The order of the levels of a Woods–Saxon model of the neutrons in ⁵²Cr

In the continuum in three dimensions, H = −21∇² + V(r), in MeV and fm, with V(r) = −48/(1 + e^(1.5(r − 4.7))). The spin–orbit term −0.7(ℓ·s)V′/r is added. The parameters are round model values. A level's label starts with its number of radial nodes plus one. In what order do the bound levels come, as 28 spin-½ particles fill them, and how short a proof does each step have?

Bounds are rounded outwards (lower ones down, upper ones up), and each staircase's heights away from the curve that it bounds, sometimes with an extra margin. Gaps between levels come from the printed numbers.

At a fixed energy ε, the reduced radial function obeys w″ = Qw, with Q = ℓ(ℓ + 1)/r² + (U − ε)/21 and U the whole potential. By Sturm's theorem its zeros count the sector's levels below ε, and raising Q can only remove zeros. So a staircase above Q can prove that one level is below ε, and a staircase below Q that the next is above. The table lists consecutive levels from a validated integration, with the running number of states. It then gives the gap to the next level, between the middles of their intervals and relative to the lower one's binding energy, a separating ε, and the fewest steps found for the two staircases, with at most 60 each and round radii.

level | E between | states | gap | ε | steps
1s1/2 | −37.61 and −37.60 | 2 | 22% | −35 | 5 + 2
1p3/2 | −29.28 and −29.27 | 6 | 6.7% | −28.3 | 31 + 25
1p1/2 | −27.32 and −27.31 | 8 | 26% | −24 | 10 + 5
1d5/2 | −20.23 and −20.22 | 14 | 18% | −18 | 15 + 12
2s1/2 | −16.573 and −16.572 | 16 | 3.0% | – | none found
1d3/2 | −16.074 and −16.073 | 20 | 33% | −13 | 12 + 10
1f7/2 | −10.73 and −10.72 | 28 | 35% | −9 | 19 + 23
2p3/2 | −6.936 and −6.935 | 32 | 30% | −5.9 | 53 + 46
2p1/2 | −4.865 and −4.864 | 34 | 15% | – | none found
1f5/2 | −4.144 and −4.143 | 40 | – | – | –
In this model the 28 particles close the 1f7/2 shell, at least 3.78 below 2p3/2.

Two of these pairs of staircases are written out below. On a step of height ±k², let a be k times its length. Then y = w′/w becomes k(y + k tanh a)/(k + y tanh a) for +k², and k(y − k tan a)/(k + y tan a) for −k². w starts at zero, and the last step adds a zero if it's entered with y < −k. A wall is an infinitely high step, which starts w at zero or ends the count. Each row gives the radius where a step ends, its height (proved in interval arithmetic), a, the new y and the zeros so far. The proof itself uses unrounded a and y.

For 1d3/2 < −13, ℓ = 2 and ℓ·s = −3/2, and a staircase above Q must give at least one zero:
r | height | a | y | zeros
0.86 | wall | – | ∞ | 0
1.35 | 6.467 | 1.246 | 3.002 | 0
1.75 | 1.658 | 0.5151 | 1.716 | 0
2.1 | 0.344 | 0.2053 | 1.152 | 0
2.4 | −0.227 | 0.1429 | 0.8039 | 0
2.75 | −0.509 | 0.2497 | 0.4831 | 0
3.6 | −0.693 | 0.7076 | −0.1530 | 0
4 | −0.526 | 0.2901 | −0.3943 | 0
4.4 | −0.272 | 0.2086 | −0.6009 | 0
4.9 | 0.076 | 0.1378 | −0.8028 | 0
5.7 | 0.481 | 0.5548 | −1.088 | 0
∞ | 0.701 | – | k ≈ 0.8373 | 1

For 1f7/2 > −13, ℓ = 3 and ℓ·s = 3/2, and a staircase below Q must give no zeros:
r | height | a | y | zeros
1.85 | 1.844 | 2.512 | 1.376 | 0
2.35 | 0.529 | 0.3637 | 0.9820 | 0
2.75 | −0.027 | 0.06573 | 0.6970 | 0
3.1 | −0.317 | 0.1971 | 0.4688 | 0
4.3 | −0.521 | 0.8662 | −0.2155 | 0
4.6 | −0.4 | 0.1897 | −0.3606 | 0
4.9 | −0.237 | 0.1460 | −0.4851 | 0
5.3 | −0.034 | 0.07376 | −0.6190 | 0
5.8 | 0.245 | 0.2475 | −0.7162 | 0
∞ | 0.523 | – | k ≈ 0.7232 | 0

For 1f7/2 < −9, ℓ = 3 and ℓ·s = 3/2, and a staircase above Q must give at least one zero:
r | height | a | y | zeros
1.15 | wall | – | ∞ | 0
1.65 | 7.213 | 1.343 | 3.079 | 0
2 | 2.552 | 0.5591 | 1.966 | 0
2.3 | 1.152 | 0.3220 | 1.465 | 0
2.55 | 0.432 | 0.1643 | 1.153 | 0
2.8 | 0.024 | 0.03873 | 0.9000 | 0
3 | −0.267 | 0.1033 | 0.7169 | 0
3.2 | −0.438 | 0.1324 | 0.5495 | 0
3.5 | −0.564 | 0.2253 | 0.3232 | 0
4 | −0.678 | 0.4117 | −0.03102 | 0
4.2 | −0.63 | 0.1587 | −0.1591 | 0
4.4 | −0.541 | 0.1471 | −0.2770 | 0
4.6 | −0.427 | 0.1307 | −0.3842 | 0
4.8 | −0.294 | 0.1084 | −0.4803 | 0
5 | −0.152 | 0.07797 | −0.5652 | 0
5.2 | −0.011 | 0.02098 | −0.6397 | 0
5.5 | 0.18 | 0.1273 | −0.7243 | 0
6 | 0.412 | 0.3209 | −0.8081 | 0
∞ | 0.602 | – | k ≈ 0.7759 | 1

For 2p3/2 > −9, ℓ = 1 and ℓ·s = 1/2, and a staircase below Q must give at most one zero:
r | height | a | y | zeros
0.44 | 8.47 | 1.281 | 3.397 | 0
0.66 | 2.73 | 0.3635 | 2.315 | 0
0.86 | 0.84 | 0.1833 | 1.702 | 0
1.05 | −0.04 | 0.03800 | 1.280 | 0
1.25 | −0.57 | 0.1510 | 0.9263 | 0
1.45 | −0.9 | 0.1897 | 0.6266 | 0
1.65 | −1.11 | 0.2107 | 0.3560 | 0
1.9 | −1.28 | 0.2828 | 0.02488 | 0
2.25 | −1.42 | 0.4171 | −0.4985 | 0
3.8 | −1.51 | 1.905 | 1.403 | 1
4.1 | −1.3 | 0.3421 | 0.6934 | 1
4.3 | −1.14 | 0.2135 | 0.4048 | 1
4.5 | −1.01 | 0.2010 | 0.1849 | 1
4.7 | −0.86 | 0.1855 | 0.01051 | 1
4.9 | −0.69 | 0.1661 | −0.1285 | 1
5.1 | −0.53 | 0.1456 | −0.2415 | 1
5.3 | −0.36 | 0.1200 | −0.3299 | 1
5.5 | −0.21 | 0.09165 | −0.3983 | 1
5.8 | −0.08 | 0.08485 | −0.4799 | 1
6.2 | 0.09 | 0.1200 | −0.5489 | 1
6.9 | 0.24 | 0.3429 | −0.6144 | 1
14.5 | 0.38 | 4.685 | 0.5548 | 1
∞ | 0.42 | – | k ≈ 0.6481 | 1